Eight impenetrable particles of unequal masses

Point particles of masses 1, 6, 1, 3, 1, 6, 6 and 6 keep that order in a hard box of length 1. H = −Σ(1/mᵢ)∂ᵢ², and ψ vanishes at every contact, so this is a billiard in an 8-simplex. Bound its ground energy E, in units of π².

Bounds are rounded outwards (lower ones down, upper ones up). Percentages come from the printed bounds.

Equal masses m are free fermions with E = 204/m, and adding mass lowers E, so 34 ≤ E ≤ 204.

Let s₀, …, s₈ be the gaps. Their product φ is positive, and its local energy Hφ/φ, whose minimum is a lower bound (Barta), is 2/(s₀s₁) + 1/(3s₁s₂) + 2/(s₂s₃) + 2/(3s₃s₄) + 2/(s₄s₅) + 1/(3s₅s₆) + 1/(3s₆s₇) + 1/(3s₇s₈). Apply AM–GM with the weights (8, 1, 7, 2, 7, 2, 3, 4)/34. The resulting monomial is least at s = (8, 9, 8, 9, 9, 9, 5, 7, 4)/68, so π²E ≥ 8×34³/(4⁴·5⁵·6³·7²¹·8²⁴·9³⁶·12²·18³·24⁴)^(1/34), or E ≥ 56.82.

Dropping the kinetic energy of every (k + 1)-th particle turns it into a wall that may stand anywhere. A block between walls costs e/length², and by Hölder the blocks together cost at least (Σ∛e)³. Unequal blocks are triangles and tetrahedra, certified by finite elements. Their e and all cube roots are rounded down.

k | frozen particles | blocks' masses and e | cost
1 | 1, 3, 5, 7 | (6) 1/6; (3) 1/3; (6) 1/6; (6) 1/6 | (0.550 + 0.693 + 0.550 + 0.550)³ ≥ 12.86
1 | 2, 4, 6, 8 | (1) 1; (1) 1; (1) 1; (6) 1/6 | (1 + 1 + 1 + 0.550)³ ≥ 44.73
2 | 1, 4, 7 | (6, 1) 2.475; (1, 6) 2.475; (6) 1/6 | (1.352 + 1.352 + 0.550)³ ≥ 34.45
2 | 2, 5, 8 | (1) 1; (1, 3) 3.111; (6, 6) 5/6 | (1 + 1.459 + 0.941)³ ≥ 39.30
2 | 3, 6 | (1, 6) 2.475; (3, 1) 3.111; (6, 6) 5/6 | (1.352 + 1.459 + 0.941)³ ≥ 52.81
3 | 1, 5 | (6, 1, 3) 5.925; (6, 6, 6) 7/3 | (1.809 + 1.326)³ ≥ 30.81
3 | 2, 6 | (1) 1; (1, 3, 1) 10.83; (6, 6) 5/6 | (1 + 2.212 + 0.941)³ ≥ 71.62
3 | 3, 7 | (1, 6) 2.475; (3, 1, 6) 5.925; (6) 1/6 | (1.352 + 1.809 + 0.550)³ ≥ 51.10
3 | 4, 8 | (1, 6, 1) 9.806; (1, 6, 6) 5.220 | (2.140 + 1.734)³ ≥ 58.14

Each particle moves in k of its k + 1 rows, so E ≥ 12.86 + 44.73 ≥ 57.59, E ≥ (34.45 + 39.30 + 52.81)/2 ≥ 63.28 and E ≥ (30.81 + 71.62 + 51.10 + 58.14)/3 ≥ 70.55. From above, try Πsᵃ, with a power a for each gap.

gap | adjacent Σ1/m | a | Σ(1/m)/(2a − 1) | mean s
s₀ | 1 | 3/2 | 1/2 | 4/33 = 0.121
s₁ | 1 + 1/6 = 7/6 | 3/2 | 7/12 | 4/33 = 0.121
s₂ | 1/6 + 1 = 7/6 | 3/2 | 7/12 | 4/33 = 0.121
s₃ | 1 + 1/3 = 4/3 | 3/2 | 2/3 | 4/33 = 0.121
s₄ | 1/3 + 1 = 4/3 | 3/2 | 2/3 | 4/33 = 0.121
s₅ | 1 + 1/6 = 7/6 | 3/2 | 7/12 | 4/33 = 0.121
s₆ | 1/6 + 1/6 = 1/3 | 1 | 1/3 | 3/33 = 0.091
s₇ | 1/6 + 1/6 = 1/3 | 1 | 1/3 | 3/33 = 0.091
s₈ | 1/6 | 1 | 1/6 | 3/33 = 0.091

With Σ(2a + 1) = 33 and the fourth column's sum, Dirichlet's integral gives π²E ≤ 32×31×(53/12)/4. A polynomial factor improves on it:

degree | terms | E ≤ | excess over 71.62 | time
0 | 1 | 111.0 | 55% | 6 ms
1 | 9 | 107.4 | 50% | 6 ms
2 | 45 | 98.41 | 37% | 10 ms
3 | 165 | 95.01 | 33% | 60 ms

So 71.62 ≤ E ≤ 95.01, where the lower bound is the cost of freezing particles 2 and 6, since each row is a bound by itself. The last trial state has the mean gaps (0.118, 0.124, 0.126, 0.132, 0.132, 0.126, 0.086, 0.085, 0.071).